Closed-form bounds for a C₂₁H₁₅ radical with four hexagons in the Hubbard model

The molecule is C₂₁H₁₅, with the SMILES [CH2]c1cc2ccccc2c2ccc3c(C=C)cccc3c12. Its 21 carbons, numbered in that order, have one π orbital each, and the 24 bonds are 1–2–…–16, 17–18–19–20–21, 2–21, 4–9, 10–21, 13–20 and 14–17. The Hamiltonian is H = −t Σ hᵢⱼ + U Σ nᵢ↑nᵢ↓, where hᵢⱼ = Σσ (c†ᵢσ cⱼσ + h.c.) hops along a bond. Here t = 1 and U = 1, so energies are in units of t.

We bracket E₀, the lowest energy of this finite lattice model with 21 π electrons, from the bond graph and its spectrum. Working figures are rounded, while bounds come from interval arithmetic.

Bounds are rounded outwards (lower ones down, upper ones up), and working figures to the nearest. Gaps and percentages come from the printed bounds, and a percentage after “at least” is rounded down.

The graph is bipartite, with the 11 atoms 1, 3, 5, 7, 9, 11, 13, 15, 17, 19 and 21 on one sublattice and 10 on the other, so by Lieb's theorem the ground state has spin 1/2. Its adjacency matrix A has one zero eigenvalue, and the others are ±x, where y = x² solves y¹⁰ − 24y⁹ + 241y⁸ − … + 135 = 0. So x = 2.5386, 2.2261, 1.8336, 1.6313, 1.4461, 1.2464, 1.1418, 0.8841, 0.7843 and 0.4817. Dropping the repulsion gives E₀ ≥ −2Σx ≥ −28.428.

Langer and Mattis's bound splits H − 5.25 by spin, into two copies of Tσ + 0.25Σsᵢ(nᵢσ − ½), where Tσ is one spin's hopping and sᵢ = 2nᵢ,−σ − 1 = ±1 is conserved. With s the diagonal matrix of those signs, each is at least −½tr√(A² + 0.0625 − 0.25(As + sA)). Changing sign on one sublattice reverses only the last term, so by concavity it can be dropped:
E₀ ≥ 5.25 − tr√(A² + 0.0625) ≈ 5.25 − 2(2.5509 + 2.2401 + 1.8506 + 1.6503 + 1.4676 + 1.2712 + 1.1688 + 0.9188 + 0.8232 + 0.5427) − 0.25 = −23.9684, and the certified bound is E₀ ≥ −23.969.

Counting closed walks avoids the eigenvalues. From tr A² = 48, Jensen's inequality gives E₀ ≥ 5.25 − 21√(16/7 + 0.0625) ≥ −26.931. The graph has 24 bonds, 35 two-bond paths, 52 three-bond paths, eight three-armed stars and four 6-cycles, so tr A⁴ = 2×24 + 4×35 = 188 and tr A⁶ = 2×24 + 12×35 + 6×52 + 12×8 + 12×4 = 924. The Gauss rule with these moments of y = x² has nodes at the roots of 411y² − 2595y + 2252, 1.0387 and 5.2752, with weights 14.8186 and 6.1814. It can only overestimate √(y + 0.0625), whose fourth derivative is negative, so E₀ ≥ −24.582, which recovers 79% of the 2.962 that Jensen lost.

For upper bounds, let the two spins fill the negative levels of −A with opposite staggered potentials ±Δ. At Δ = 0.05, with ω = √(x² + Δ²), each eigenvalue ±x contributes −x²/ω to the hopping energy and Δ/ω to the total staggered moment.

x | eigenvalues | ω | x²/ω | Δ/ω
2.5386 | 2 | 2.539 | 2.538 | 0.020
2.2261 | 2 | 2.227 | 2.225 | 0.022
1.8336 | 2 | 1.834 | 1.833 | 0.027
1.6313 | 2 | 1.632 | 1.631 | 0.031
1.4461 | 2 | 1.447 | 1.445 | 0.035
1.2464 | 2 | 1.247 | 1.246 | 0.040
1.1418 | 2 | 1.143 | 1.141 | 0.044
0.8841 | 2 | 0.886 | 0.882 | 0.056
0.7843 | 2 | 0.786 | 0.783 | 0.064
0.4817 | 2 | 0.484 | 0.479 | 0.103
0.0000 | 1 | 0.050 | 0.000 | 1.000

The hopping energy is −28.406, and the moment per atom is m = 0.0897. Each atom's double occupancy is (1 − mᵢ²)/4, and uneven moments only lower the total, so this spin-density wave's repulsion is at most 5.25(1 − m²) ≈ 5.208, and E₀ ≤ −23.197. A self-consistent unrestricted determinant reaches −23.273, with |n↑ − n↓| = 0.60 (1), 0.30 (3), 0.08 (5), 0.07 (2, 7, 9), 0.05 (21), 0.03 (4), 0.02 (6, 8, 10, 12), 0.01 (11, 13, 14, 16, 17, 18, 19, 20) and 0.002 (15) on the atoms in brackets.

A product of singlets puts the six-electron ground state on the hexagons {2, 3, 4, 9, 10, 21} and {13, 14, 17, 18, 19, 20} (at most −6.6011 each) and the two-electron one on 5–6, 7–8, 11–12 and 15–16 (0.5 − √4.25 = −1.5616 each), and leaves one electron on atom 1. The other eight bonds average to zero, so E₀ ≤ −19.448.

With the unrestricted determinant, −23.969 ≤ E₀ ≤ −23.273, a gap of 3.0% of that state's binding energy from separate atoms. A matrix-product state of bond dimension 200 reaches −23.607, so at least 47% of that gap is on the upper side. The ground state is also a trial state at any other U′, with energy E₀ + (U′ − 1)D, where D = Σ⟨nᵢ↑nᵢ↓⟩. Langer and Mattis's bound is −28.428 at U′ = 0 and −20.471 at U′ = 2, so (−20.471 + 23.607)/1 ≤ D ≤ (−23.607 + 28.428)/1. The mean double occupancy D/21 therefore lies between 0.149 and 0.230.